Sum-rule bounds on the frontier π polarizability of the anthraquinone radical anion

The anthraquinone radical anion, C₁₄H₈O₂⁻, has the SMILES O=C1c2ccccc2C(=O)c2ccccc12 when neutral, whose order numbers its heavy atoms. It is held planar, with these (y, z) in Å and their images under y → −y and z → −z: O1 (−2.75, 0), C2 (−1.49, 0), C3 (−0.71, −1.24), C4 (−1.40, −2.48), C5 (−0.71, −3.68). Hydrogens lie on the outer bisectors, with C–H = 1.09 Å. Ĥ is the Coulomb Hamiltonian of 9 of its 17 valence π electrons (100 electrons in all are frozen) in 9 orbitals: π₅² π₆² π₇² π₈² π₉¹ of Hartree–Fock (ROHF) in 6-31G, and the lowest 4 of the 7 virtual π combinations closest to the STO-3G space. Its rounded integrals define a finite-basis problem, not the continuum one. Energies are in Eh, with totals counted from E(ROHF) = −684.320 Eh. The spin-averaged Fock levels are π₅ −0.214 (17% each on O1 and O10), π₆ −0.210, π₇ −0.205, π₈ −0.196, π₉ 0.069 (15% each on O1 and O10), π₁₀ 0.306, π₁₁ 0.336, π₁₂ 0.367 and π₁₃ 0.456. Percentages are uncertified weights of orbitals on atoms and, below, of vectors in excitations i → a of the ROHF determinant (only the largest are listed).

ψ is the lowest of 2220 ²B₁g states (in D₂h). An excited state n, at ω above it, has strength s = |⟨n|Z|ψ⟩|², where Z sums the electrons' coordinates. Bound α_zz = 2Σs/ω, and likewise α_yy, in atomic units, from the sums m_k = Σsωᵏ, which are expectation values in ψ, and a sharp floor under ω. Bounds are rounded outwards. Widths are taken from the printed bounds; other table entries, intermediate steps and diagnostics use unrounded values.

Z takes ψ into 2200 excited ²Au states, as 32% π₈ → π₁₀, 25% π₉ → π₁₁ and 17% π₇ → π₁₁. The lowest (72% π₉ → π₁₁) has ω ≥ Δ = 0.192. Both ψ and Δ come from an untimed diagonalization, and are then verified. The sums are m₀ = 16.8552, m₁ = 5.62518, m₂ = 2.04573 and m₃ = 0.819870. Putting every ω at Δ gives Unsöld's α_zz ≤ 2m₀/Δ = 33.710/0.192 ≈ 176. The mean is a₁ = m₁/m₀ = 0.33374, so by convexity α_zz ≥ 33.710/0.33374 ≈ 101. With the variance b₁² = m₂/m₀ − a₁² ≈ 0.00999, the worst case is a 2×2 matrix with elements a₁, b₁ and a* that has one level at Δ. That needs a* = 0.192 + 0.00999/(0.33374 − 0.192) ≈ 0.2625, so α_zz ≤ 33.710/(0.33374 − 0.00999/0.2625) ≈ 115. From m₃ the true element is a₂ ≈ 0.4806, and 33.710/(0.33374 − 0.00999/0.4806) ≈ 107.7 is a lower bound again. In general the sums through m_2k fix k Lanczos steps, and α_zz = 2m₀/(a₁ − b₁²/(a₂ − b₂²/…)). As the derivatives of 1/ω alternate in sign, this is too low when cut off after a_k (Gauss), and too high when closed by the a* that puts a pole at Δ (Radau):
k | a_k | b_k | a* | α_zz ≥ | ≤ | width/middle
1 | 0.3337 | 0.09996 | 0.2625 | 101 | 115 | 13%
2 | 0.4806 | 0.3038 | 0.6151 | 107.7 | 111.1 | 3.1%
3 | 0.8500 | 0.3402 | 0.6848 | 109.84 | 110.61 | 0.70%
4 | 1.122 | 0.4684 | 0.6934 | 110.25 | 110.46 | 0.19%
5 | 1.239 | 0.5975 | 0.8468 | 110.346 | 110.415 | 0.063%
6 | 1.572 | 0.7495 | 0.9663 | 110.374 | 110.400 | 0.024%

The 6 steps take 36 ms. At k = 2, Gauss puts the rounded strengths 13.42 at 0.283 and 3.44 at 0.531, and Radau 4.16 at 0.192, 12.45 at 0.371 and 0.24 at 0.866. The uncertified spectrum's main lines are 2.46 at 0.211 (68% π₆ → π₉), 4.36 at 0.324 (69% π₈ → π₁₀) and 3.67 at 0.370 (33% π₇ → π₁₁). Radau's pole at Δ gives 39% of its bound, and the real level 17% of α_zz. The upper side has 20% of the unrounded slack. The oscillator strengths sum to 2m₁ = 11.3, against 9 active electrons, and Kirkwood's continuum formula 4m₀²/9 = 126.3 is no lower bound here: it exceeds the upper one.

Y takes ψ into 2200 excited ²B₃u states, as 32% π₅ → π₉, 19% π₆ → π₁₂ and 19% π₈ → π₁₁. The lowest (72% π₉ → π₁₀) has ω ≥ Δ = 0.146. Here m₀ = 11.35, so α_yy ≤ 22.70/0.146 ≈ 156, and then:
k | a_k | b_k | a* | α_yy ≥ | ≤ | width/middle
1 | 0.3409 | 0.1306 | 0.2336 | 66.5 | 84.8 | 24%
2 | 0.4088 | 0.2348 | 0.4607 | 75.8 | 80.6 | 6.1%
3 | 0.8124 | 0.2838 | 0.3751 | 78.0 | 79.2 | 1.5%
4 | 1.090 | 0.4520 | 0.4319 | 78.33 | 78.60 | 0.34%
5 | 1.174 | 0.5830 | 0.6042 | 78.390 | 78.476 | 0.11%

By each table's last row, the difference α_zz − α_yy lies in [31.898, 32.010], and its sign is settled at k = 1. At a frequency ν < 0.192, 2/ω becomes 1/(ω − ν) + 1/(ω + ν). At k = 6, the ν² coefficient of α_zz lies in [1555, 1566], and α_zz(ν) in:
ν | k = 1 | k = 2 | k = 6
0.058 | [104, 122] | [112.0, 117.2] | [115.963, 116.037]
0.12 | [116, 157] | [129, 147] | [141.74, 142.58]
0.17 | [136, 338] | [162, 287] | [228, 254]